Does a four-body molecule of mass ratio 4 lie below its two atoms?

In the 3D continuum and in atomic units, two particles of mass 4 and charge 1 and two of mass 1 and charge −1 interact by Coulomb forces alone. No exchange symmetry is imposed. Bound E, the bottom of the spectrum at zero total momentum.

Final and intermediate bounds are rounded outwards (lower ones down, upper ones up), with their coefficients rounded in the safe direction. Percentages come from the printed bounds, and any after "at least" is rounded down.

1. Hylleraas and Ore's state. Call the positive particles 3 and 4, a distance R apart. Take ψ = φ + χ, with φ = exp(−(11r₁₃ + 2r₁₄ + 11r₂₄ + 2r₂₃)/2) and χ the same with 1 and 2 swapped. ψ is also unchanged by swapping 3 with 4, or (1, 2) with (3, 4). So the two repulsions, the four attractions and the four ⟨p²⟩ are each equal, and χ² counts as φ². At fixed R the integrals over 1 and 2 factor into convolutions, here divided by 4π.
For φ², in units of 2/1601613, e^(−11r) with e^(−2r) gives f = −(88/R − 1287)e^(−2R) + (88/R + 234)e^(−11R). A factor 1/r on the first gives g = −(234/R − 13689/2)e^(−2R) + (234/R)e^(−11R) and one on the second gives h = (1287/R)e^(−2R) − (1287/R + 13689/2)e^(−11R).
The norm is ∫f²R² ≈ 40441.45, each repulsion is ∫f²R = 129131577/1936 + 7744·ln(169/88) ≈ 71753.63, and the attractions are ∫fgR² ≈ 228319.2 and ∫fhR² ≈ 72843.55. By parts, each p² gives (11∫fgR² + 2∫fhR²)/2 ≈ 1328600.
For φχ, in units of 1/13182, e^(−13r/2) with e^(−13r/2) gives f = (12 + 78R + 169R²)e^(−13R/2). A factor 1/r on the first gives g = (78 + 507R)e^(−13R/2).
The norm is ∫f²R² = 4752/2197, each repulsion is ∫f²R = 1200/169, and the attractions are ∫fgR² = 1512/169. With θ the angle at 1, ∇₁φ·∇₁χ = (11 + (125/4)·cos θ)φχ, and by parts 1 + cos θ averages like 4/(13r₁₃). So each p² gives (125/13)∫fgR² − (81/4)∫f²R² = 92772/2197.
Adding them with the weights 1 and (243/4)², the squared ratio of their units, ⟨pᵢ²⟩ ≤ 30.6551 for all four, and the four attractions less the two repulsions are at least 11.1201. As Σ 1/(2mᵢ) = 5/4, the best dilation gives E ≤ −11.1201²/(4·(5/4)·30.6551) ≤ −0.8067.

2. Equal shares. Drop the repulsions, and let each particle split its kinetic energy equally among its attractive pairs. Each of the 4 pairs is a hydrogen atom, ak² − 1/r ≥ −1/(4a), where k is conjugate to r and a = 1/16 + 1/4 = 5/16. So E ≥ −4/(4·(5/16)) = −3.2.

3. Tuned shares. Write the momenta as Q/2 + uᵢ for the positive particles and −Q/2 + vⱼ for the negative ones, where Σ uᵢ = Σ vⱼ = 0. Let S = Σ uᵢ² and S′ = Σ vⱼ². The commutators of rᵢⱼ with uᵢ, −vⱼ and Q are 1/2, 1/2 and 1 times the canonical one. The kinetic energy is S/8 + S′/2 + 5Q²/16. Since (1/2)·0.382 + (1/2)·0.764 + 0.427 = 1, k = 0.382uᵢ − 0.764vⱼ + 0.427Q is conjugate to rᵢⱼ, and Σ k² ≤ 0.29185S + 1.1674S′ + 0.72932Q². With a = 0.428, aΣ k² is at most the kinetic energy, term by term, so E ≥ −4/(4·0.428) = −250/107 ≥ −2.3365.

4. Onsager's argument. Split 1/r = w + s with s = δ/(e^(δr) − 1). At wavenumber cδ, w's Fourier transform is proportional to 1/c² − Σ 2n/(n² + c²)², which is positive (Mathieu). So Σ qᵢqⱼw ≥ 0 with i = j included, and w(0) = δ/2. The w terms of all pairs are at least −(2 + 2)δ/4. Of the s terms keep only the attractions, with the last step's a and Hulthén's ak² − s ≥ −(1 − aδ)²/(4a):
E ≥ −4(1 − 0.428δ)²/(4·0.428) − δ ≥ −2.3365 + δ − 0.428δ². At δ = 1.2, E ≥ −1.7529.

Result: −1.7529 ≤ E ≤ −0.8067. Relative to the binding of two separate atoms, 0.8, the gaps are 299% (equal shares), 191% (tuned shares) and 118% (Onsager). Two separate atoms of reduced mass 0.8 have the energy −0.8. The trial state is at least 0.83% lower, so the system can't split that way (an ion and a free particle aren't examined). Both energies scale with the reduced mass, so that holds at every mass ratio.